Lowest energy at 10 flux quanta per cell in a hexagonal lattice with plane group p6

A spinless charge in the infinite plane has H = (−i∇ − A)² + V, with

V = −0.2 C₁ − 0.1 C₂ − 0.1 C₃
C₁ = cos x + cos y + cos(x − y)
C₂ = cos 2x + cos 2y + cos(2x − 2y)
C₃ = cos(3x − 2y) + cos(2x + y) + cos(x − 3y)

The coordinates are the phases bᵢ·r of the cell's reciprocal basis, so ∇² = ∂x² + ∂x∂y + ∂y², with energies in units of ħ²b₁²/2m. Reciprocal vectors G = (h, j) have integer entries, and |G|² = h² + hj + j². Lengths are in units of 1/b₁. The field B = curl A is uniform, and B times the cell's area is 2π × 10. Bound the bottom E₀ of the spectrum.

Bounds are rounded outwards (lower ones down, upper ones up) unless marked ≈, and the factors exp(−X/2) and √(1 − exp(−X)) below are rounded up. Percentages come from the printed numbers.

The cell's area is 4π²/√0.75, so B ≈ 1.378322, and without V the Landau levels are (2n + 1)B. Term by term, V ≥ v = −(0.2×3 + 0.1×3 + 0.1×3) = −1.2. Hence E₀ ≥ B + v ≥ 0.178. By the diamagnetic inequality, E₀ is also at least its value with no field, which plane waves put above −0.088. To mix the two, let K = (−i∇ − A)² ≥ B and write H = 0.8K + (0.2K + V). The bracket is at least the bottom of −0.2∇² + V, which plane waves put above −0.464. So E₀ ≥ 0.8B − 0.464 ≥ 0.638, better than either.

Let P project on the lowest Landau level. It turns a wave exp(iG·r) into exp(−X/2) times a unitary, with X = |G|²/2B. These are the waves of V and V²:

wave | G² | sum of coefficients' sizes ≤ | X | exp(−X/2) ≤
C₁ | 1 | 3 | 0.3628 | 0.835
C₂ | 4 | 3 | 1.451 | 0.485
C₃ | 7 | 3 | 2.539 | 0.281
C₄ = cos(2x − y) + cos(x − 2y) + cos(x + y) | 3 | 3 | 1.088 | 0.581
C₅ = cos(3x − y) + cos(2x − 3y) + cos(x + 2y) | 7 | 3 | 2.54 | 0.281
C₆ = cos 3x + cos 3y + cos(3x − 3y) | 9 | 3 | 3.26 | 0.196
C₇ = cos(4x − 2y) + cos(2x − 4y) + cos(2x + 2y) | 12 | 3 | 4.35 | 0.114
C₈ = cos(4x − y) + cos(3x − 4y) + cos(x + 3y) | 13 | 3 | 4.72 | 0.095
C₉ = cos(4x − 3y) + cos(3x + y) + cos(x − 4y) | 13 | 3 | 4.72 | 0.095
C₁₀ = cos 4x + cos 4y + cos(4x − 4y) | 16 | 3 | 5.804 | 0.055
C₁₁ = cos(5x − 2y) + cos(3x − 5y) + cos(2x + 3y) | 19 | 3 | 6.89 | 0.032
C₁₂ = cos(5x − y) + cos(4x − 5y) + cos(x + 4y) | 21 | 3 | 7.62 | 0.023
C₁₃ = cos(5x − 4y) + cos(4x + y) + cos(x − 5y) | 21 | 3 | 7.62 | 0.023
C₁₄ = cos(6x − 4y) + cos(4x + 2y) + cos(2x − 6y) | 28 | 3 | 10.2 | 0.007

So ‖PVP‖ ≤ 0.6×0.835 + 0.3×0.485 + 0.3×0.281 = 0.7308. Each wave leaks out of the level with amplitude √(1 − exp(−X)), so the squared coupling to higher levels is at most (0.6×0.552 + 0.3×0.876 + 0.3×0.96)² ≤ 0.778. It's also at most ‖PV²P‖, and
V² = 0.09 + 0.07 C₁ + 0.05 C₂ + 0.03 C₃ + 0.11 C₄ + 0.04 C₅ + 0.05 C₆ + 0.03 C₇ + 0.01 C₈ + 0.02 C₉ + 0.005 C₁₀ + 0.01 C₁₁ + 0.01 C₁₂ + 0.01 C₁₃ + 0.005 C₁₄
makes that at most 0.09 + 0.21×0.835 + 0.15×0.485 + 0.09×0.281 + 0.33×0.581 + 0.12×0.281 + 0.15×0.196 + 0.09×0.114 + 0.03×0.095 + 0.06×0.095 + 0.015×0.055 + 0.03×0.032 + 0.03×0.023 + 0.03×0.023 + 0.015×0.007 ≤ 0.641. The two blocks of H are at least B − 0.7308 ≥ 0.6475 and 3B + v ≥ 2.9349. The 2×2 matrix with that diagonal and squared coupling 0.641 gives E₀ ≥ 0.395, which is no improvement. From above, the level's Gaussian state damps each wave by exp(−X). Centred at (0, 0)π, where C₁ ≈ 3.000, C₂ ≈ 3.000 and C₃ ≈ 3.000, it gives E₀ ≤ 0.867.

The unitaries for (1, 0) and (0, 1) commute up to exp(±2πi × 1/10), so they reduce to 10×10 clock and shift matrices, times phases exp(iθ₁) and exp(iθ₂). Now let P keep N levels. At each θ, Ritz's method gives an upper bound. Any E < (2N + 1)B + v is a lower one if no eigenvalue falls below it on subtracting [PV²P − (PVP)²]/[(2N + 1)B + v − E] (Schur). The best state's energy is stationary in θ, so a grid of half-spacing δ misses it by at most ½Σ|V(G)|(|h| + |j|)²δ² ≈ 4.30δ², an allowance that the lower bounds include.

N | (2N + 1)B + v | E₀ ≥ | E₀ ≤ | width/(B − E₀) | allowance for θ | time
1 | 2.93 | 0.797 | 0.867 | 13% | 0.0013 | 0.1 s
2 | 5.69 | 0.822 | 0.835 | 2.4% | 0.00015 | 2.8 s
4 | 11.20 | 0.82519 | 0.82604 | 0.15% | 0.00015 | 5.2 s
8 | 22.23 | 0.82529 | 0.82546 | 0.031% | 0.00015 | 16 s

So 0.82529 ≤ E₀ ≤ 0.82546, and the lattice lowers the energy by between 0.55286 and 0.55304. The lowest level's upper bound alone finds 92% of the proved 0.55286. At other fields:

flux quanta | B | E₀ | B − E₀
0 | 0 | [−0.088, −0.087] | [0.087, 0.088]
5 | 0.6892 | [0.308, 0.310] | [0.379, 0.382]
10 | 1.378322 | [0.82529, 0.82546] | [0.55286, 0.55304]
20 | 2.7566 | [2.009, 2.010] | [0.746, 0.748]